Is the CCSD density matrix that of any state? Isofulminic acid (HONC) with C–N at 1.4 Å, (8e, 7o)

The model geometry is planar Cs, with these bond lengths in Å: N–O 1.31; C–N 1.17; O–H 0.94. Angles: O–N–C 180°, H–O–N 110°. From there C–N is set to 1.4 Å, the pieces moving rigidly. H is the Coulomb Hamiltonian of 8 electrons in the 7 natural orbitals of a ¹A′ CASSCF/cc-pVDZ solution, with 7 inner orbitals (6 a′, 1 a″) kept full. This finite model is defined by its integrals in double precision, and its lower bounds say nothing about the continuum.

Orbitals (Cs labels; main atomic weights):
1 (a′): σ(C–N); C 2s 78%, N 2p 13%
2 (a′): σ(C–N); C 2p 45%, N 2s 29%
3 (a′): in-plane π(C–N); N 2p 66%, C 2p 32%
4 (a″): π(C–N); N 2p 61%, C 2p 36%
5 (a″): π*(C–N); C 2p 61%, N 2p 34%
6 (a′): in-plane π*(C–N); C 2p 66%, N 2p 31%
7 (a′): σ*(C–N); C 2p 52%, N 2s 28%

The determinant Φ with occupations |2222000⟩ lies at −167.5512 hartree. E is H's lowest singlet eigenvalue, in millihartree (mEh) from there, and −E will be called the correlation energy. Which positivity conditions do the CCSD moments break, and does that take the CCSD energy below E?

Energy bounds are rounded outwards (lower ones down, upper ones up), and the Hartree–Fock, MP2, CCSD and CCSD(T) energies towards E. The bounds' gaps, and the percentages that follow, come from the printed numbers.

⟨H⟩ is linear in the one- and two-electron density matrices (the moments), so its minimum under conditions that every state obeys is a lower bound, here certified in interval arithmetic. The minimizing moments are called the optimum. With annihilators a, occupations n = a†a and their total N, ⟨B†B⟩ ≥ 0 for any linear combination B of monomials aa (D), a†a† (Q) or a†a (G). For aaa (T1) or a†aa (T2), the three-electron terms cancel in ⟨B†B + BB†⟩ ≥ 0. The moments are spin-invariant, and obey the sum rules ⟨X(N − 8)⟩ = ⟨XS_z⟩ = 0 for X = 1 or a†a.

Full CI (260 ¹A′ functions) gives a state Ψ with the leading weights |2222000⟩ 0.891, |2211110⟩ 0.026, |2220200⟩ 0.023, |2202020⟩ 0.020, |2121101⟩ 0.0094, |2112011⟩ 0.0089. Ψ proves E ≤ −159.017 and is numerically exact, so a lower bound's gap to that is its own slack. MP2, CCSD (iterated from the CISD amplitudes) and CCSD(T) are floating-point values for the same H, on the restricted Hartree–Fock solution that Φ relaxes to. Its HOMO–LUMO gap is 0.64 hartree. In mEh from Φ, it lies at −1.074, MP2 at −156.305, CCSD at −152.588 and CCSD(T) at −156.801.

The CCSD moments are symmetrized matrix elements between its left (Λ) and right states. They obey the sum rules and give its energy, but since the two states differ, squares need not be positive. Like the optima, they are uncertified. In this selection, n with no arrow counts both spins, and S is an orbital's spin.
rounded mean of | Ψ | CCSD | DQG+T1+T2 | DQG
n₁ | 1.986 | 1.989 | 1.986 | 1.976
n₂ | 1.964 | 1.968 | 1.964 | 1.956
n₃ | 1.913 | 1.924 | 1.909 | 1.899
n₄ | 1.907 | 1.915 | 1.903 | 1.891
n₅ | 0.100 | 0.090 | 0.104 | 0.121
n₆ | 0.095 | 0.082 | 0.099 | 0.114
n₇ | 0.035 | 0.032 | 0.036 | 0.043
a†₅↑a†₅↓a₄↓a₄↑ | −0.153 | −0.152 | −0.155 | −0.163
a†₆↑a†₆↓a₃↓a₃↑ | −0.145 | −0.139 | −0.147 | −0.154
a†₇↑a†₇↓a₂↓a₂↑ | −0.056 | −0.055 | −0.057 | −0.058
S₄·S₅ | −0.021 | −0.018 | −0.020 | −0.020
S₃·S₆ | −0.021 | −0.018 | −0.020 | −0.019

An eigenvalue is the least value of a condition's mean square over B with coefficients of norm 1. For the CCSD moments:
condition | eigenvalue | its operator B
D | −0.00047 | 0.71 a₅↓a₅↑ − 0.69 a₆↓a₆↑ + 0.10 a₄↓a₄↑ + …
Q | −0.00057 | 0.72 a†₃↑a†₃↓ − 0.68 a†₄↑a†₄↓ + 0.10 a†₆↑a†₆↓ − 0.10 a†₅↑a†₅↓ + …
G | −0.00051 | 0.52 a†₃↑a₆↑ − 0.52 a†₃↓a₆↓ + 0.47 a†₄↑a₅↑ − 0.47 a†₄↓a₅↓ + …
T1 | −0.00015 | 0.65 a₆↓a₆↑a₁↑ − 0.59 a₅↓a₅↑a₁↑ − 0.25 a₇↓a₆↑a₃↑ − 0.24 a₇↓a₅↑a₄↑ + 0.18 a₇↑a₅↓a₄↑ + …
T2 | −0.00067 | 0.47 n₅↑a₄↑ − 0.32 a†₆↑a₅↑a₃↑ + 0.30 n₅↓a₄↑ + 0.25 n₇↑a₄↑ − 0.23 a†₇↑a₅↑a₂↑ + …

CCSD violates D, for example on orbitals 3 [in-plane π(C–N)], 4 [π(C–N)], 5 [π*(C–N)] and 6 [in-plane π*(C–N)]. Take B₁ = a₄↑a₃↑ and B₂ = a₆↑a₅↑.
rounded mean of | Ψ | CCSD
B₁†B₁ = n₃↑n₄↑ | 0.91575 | 0.92161
B₂†B₂ = n₅↑n₆↑ | 0.00669 | 0.00207
B₁†B₂ = a†₃↑a†₄↑a₆↑a₅↑ | −0.05418 | −0.04563
In the last column the cross term's size exceeds the Cauchy–Schwarz limit √(0.92161×0.00207) = 0.04368. For B = B₁ + 18B₂, ⟨B†B⟩ = 0.92161 + 324×0.00207 − 36×0.04563 = −0.05039, against 1.13283 in Ψ.

CCSD violates Q, for example on orbitals 2 [σ(C–N)], 3 [in-plane π(C–N)] and 6 [in-plane π*(C–N)]. Take B₁ = a†₆↑a†₆↓, B₂ = a†₃↑a†₃↓ and B₃ = a†₂↑a†₂↓.
rounded mean of | Ψ | CCSD
B₁†B₁ = (1−n₆↑)(1−n₆↓) = 1 − n₆↑ − n₆↓ + n₆↑n₆↓ | 0.93342 | 0.94167
B₂†B₂ = (1−n₃↑)(1−n₃↓) = 1 − n₃↑ − n₃↓ + n₃↑n₃↓ | 0.02473 | 0.02077
B₃†B₃ = (1−n₂↑)(1−n₂↓) = 1 − n₂↑ − n₂↓ + n₂↑n₂↓ | 0.00596 | 0.00518
B₁†B₂ = a₆↓a₆↑a†₃↑a†₃↓ = a†₃↑a†₃↓a₆↓a₆↑ | −0.14479 | −0.13901
B₁†B₃ = a₆↓a₆↑a†₂↑a†₂↓ = a†₂↑a†₂↓a₆↓a₆↑ | −0.03358 | −0.03256
B₂†B₃ = a₃↓a₃↑a†₂↑a†₂↓ = a†₂↑a†₂↓a₃↓a₃↑ | 0.00677 | 0.00655
For B = B₁ + 7B₂ − 3B₃, the last column gives ⟨B†B⟩ = 0.94167 + 49×0.02077 + 9×0.00518 − 14×0.13901 + 6×0.03256 − 42×0.00655 = −0.01986, against 0.08891 in Ψ.

CCSD violates G, for example on orbitals 3 [in-plane π(C–N)], 4 [π(C–N)], 5 [π*(C–N)] and 6 [in-plane π*(C–N)]. Take B₁ = a†₅↑a₃↓, B₂ = a†₆↑a₄↓ and B₃ = a†₄↑a₆↓.
rounded mean of | Ψ | CCSD
B₁†B₁ = n₃↓(1−n₅↑) = n₃↓ − n₃↓n₅↑ | 0.9187 | 0.9253
B₂†B₂ = n₄↓(1−n₆↑) = n₄↓ − n₄↓n₆↑ | 0.9182 | 0.9246
B₃†B₃ = (1−n₄↑)n₆↓ = n₆↓ − n₄↑n₆↓ | 0.0125 | 0.0082
B₁†B₂ = a†₃↓a₅↑a†₆↑a₄↓ = −a†₃↓a†₆↑a₅↑a₄↓ | −0.0025 | −0.0029
B₁†B₃ = a†₃↓a₅↑a†₄↑a₆↓ = a†₃↓a†₄↑a₆↓a₅↑ | −0.0942 | −0.0875
B₂†B₃ = a†₄↓a₆↑a†₄↑a₆↓ = −a†₄↑a†₄↓a₆↓a₆↑ | 0.0150 | 0.0163
For B = 4B₁ − B₂ + 39B₃, the last column gives ⟨B†B⟩ = 16×0.9253 + 0.9246 + 1521×0.0082 + 8×0.0029 − 312×0.0875 − 78×0.0163 = −0.3466, against 4.0895 in Ψ.

The lower bounds L are:
conditions | L | gap over −E | seconds
DQ | −898.034 | 465% | 0.05
DQG | −172.760 | 8.6% | 0.09
DQG+T1 | −167.380 | 5.3% | 0.2
DQG+T1+T2 | −160.697 | 1.1% | 1.3
Each comes with an identity ⟨H⟩ − L = a sum of squares, which holds for any moments that obey the sum rules. Split by condition, the certificates found give, in mEh:
certificate | moments | D | Q | G | T1 | T2 | rounding | ⟨H⟩ − L
DQ | Ψ | 177.584 | 561.432 | – | – | – | 0.001 | 739.017
DQ | CCSD | 172.617 | 572.830 | – | – | – | −0.001 | 745.446
DQG | Ψ | 0.428 | 3.992 | 9.323 | – | – | 0.000 | 13.743
DQG | CCSD | 0.362 | 4.280 | 15.530 | – | – | 0.000 | 20.172
DQG+T1 | Ψ | 0.000 | 0.757 | 4.298 | 3.307 | – | 0.001 | 8.363
DQG+T1 | CCSD | 0.000 | 0.823 | 11.593 | 2.376 | – | 0.000 | 14.792
DQG+T1+T2 | Ψ | 0.000 | 0.017 | 0.343 | 0.000 | 1.319 | 0.001 | 1.680
DQG+T1+T2 | CCSD | 0.000 | 0.109 | 1.793 | 0.000 | 6.207 | 0.000 | 8.109

CCSD is at least 6.429 mEh above E (about 4.0% of −E), although no state has its moments. CCSD(T) is at least 2.216 mEh above E (about 1.4% of −E). MP2 is at least 2.712 mEh above E (about 1.7% of −E).